Is there a gap in a qutrit chain with the moves 102 ↔ 120 and 121 ↔ 212 ↔ 222?

Each site of an infinite chain has the states |0⟩, |1⟩, |2⟩, and H = Σhᵢ, where hᵢ acts on 3 consecutive sites as P₁ + P₂ + P₃, with orthogonal projectors on
P₁: |102⟩ − |120⟩
P₂: 2|121⟩ − |212⟩ + |222⟩
P₃: the span of |012⟩, |112⟩
Bound Δ, the infimum of the positive spectrum over all finite defects and domain walls between zero-energy states.

All bounds are rounded outwards (lower ones down, upper ones up).

The moves conserve the count N(1) + N(2). Up to period 3, the repeating patterns on which no term acts are 0, 1, 01, 02, 001, 002, 011 and 022.

Upper bounds. H maps a finite defect in such patterns only to other shapes and positions of it, and any positive level among these is at least Δ. A search of hundreds of defects for low levels gave these examples:
- …111 2 000… and …111 02 000… form a closed class, which stays in place. On it 2H = [[3,−1], [−1,1]]. Here the lowest level is (2 − √2)/2 ≤ 0.2929.
- …000 121 000…, …000 212 000…, …000 222 000… and …000 2102 000… form a closed class, which stays in place. On it 6H = [[10,−2,2,0], [−2,4,−1,−3], [2,−1,1,0], [0,−3,0,3]]. Here there is 1 zero mode, and the next level is (2 − √3)/2 ≤ 0.1340.
- …000 11121 000… belongs to a closed class of 46 shapes, which stays in place. Here there are 3 zero modes, and the next level is at most 0.02252.
- …000 1211111 000… reaches 734 shapes. Keeping 3, 10, 40, 200, 734 of them, always adding the narrowest neighbour (widths up to 7, 7, 7, 8, 10), and minimizing ⟨H²⟩/⟨H⟩, which ignores zero modes, gives Δ ≤ 0.119, 0.0941, 0.0297, 0.00881, 0.00402.

On 4 sites, h₁+h₂ splits the strings on which it acts into connected classes. Those with the lowest nonzero levels are:
0012 (and 7 more with this spectrum): 1
0102 0120 (and 1 more with this spectrum): [[1,−1], [−1,3]]/2, characteristic polynomial 2x² − 4x + 1, eigenvalues (2 − √2)/2, (2 + √2)/2
0121 0212 0222: [[10,−2,2], [−2,1,−1], [2,−1,1]]/6, characteristic polynomial x(3x² − 6x + 1), eigenvalues 0, (3 − √6)/3, (3 + √6)/3
the 9 strings connected to 1121: characteristic polynomial x⁴(x − 1)(324x⁴ − 1296x³ + 1647x² − 702x + 61), eigenvalues 0 (×4), 0.115, 0.634, 1, 1.37, …
1210 2102 2120 2220: [[4,0,−2,2], [0,3,−3,0], [−2,−3,4,−1], [2,0,−1,1]]/6, characteristic polynomial x²(12x² − 24x + 11), eigenvalues 0 (×2), (6 − √3)/6, (6 + √3)/6

On 5 sites, h₁+h₂+h₃ has these lowest classes:
00102 00120 (and 11 more with this spectrum): [[1,−1], [−1,3]]/2, characteristic polynomial 2x² − 4x + 1, eigenvalues (2 − √2)/2, (2 + √2)/2
00121 00212 00222 (and 1 more with this spectrum): [[10,−2,2], [−2,1,−1], [2,−1,1]]/6, characteristic polynomial x(3x² − 6x + 1), eigenvalues 0, (3 − √6)/3, (3 + √6)/3
the 9 strings connected to 01121: characteristic polynomial x²(x − 1)²(324x⁵ − 1944x⁴ + 4023x³ − 3204x² + 697x − 42), eigenvalues 0 (×2), 0.103, 0.189, 1 (×2), 1.55, …
01210 02102 02120 02220: [[10,0,−2,2], [0,3,−3,0], [−2,−3,4,−1], [2,0,−1,1]]/6, characteristic polynomial x(x − 1)(4x² − 8x + 1), eigenvalues 0, (2 − √3)/2, 1, (2 + √3)/2
10121 10212 10222 12012 12022: [[10,−2,2,0,0], [−2,4,−1,−3,0], [2,−1,4,0,−3], [0,−3,0,9,0], [0,0,−3,0,3]]/6, characteristic polynomial (x − 1)(24x⁴ − 96x³ + 112x² − 32x + 1), eigenvalues 0.0355, 0.365, 1, 1.63, …
the 22 strings connected to 11121: eigenvalues 0 (×5), 0.0473, 0.0953, 0.120, 0.136, …
the 14 strings connected to 11210: eigenvalues 0 (×5), 0.0950, 0.158, 0.547, 0.815, …

Lower bounds. Let εₘ be the least nonzero level of m consecutive terms with open ends. Terms more than 2 apart commute, so their products are ≥ 0, and ‖h‖ ≤ 1. Squaring the block and adding its translates, as Knabe did, then gives Δ ≥ (mεₘ − 2²)/(m − 2), which no length below makes positive. A semidefinite program also looks for a γ for which H² − γH splits into positive m-term pieces and positive distant products, so Δ ≥ γ.
m | largest matrix | εₘ ≥ | in the class of | unknowns in the program | γ | seconds
3 | 22 | 0.0355 | 10121 | 38 | fails (≈ −0.86) | 0.08
4 | 50 | 0.0153 | 101121 | 328 | fails (≈ −0.38) | 0.4
5 | 152 | 0.00560 | 0111121 | 2595 | fails (≈ −0.13) | 8
6 | 425 | 0.00353 | 11111210 | – | not run | 0.4

So Δ ≤ 0.00402, and none of these lower bounds is positive.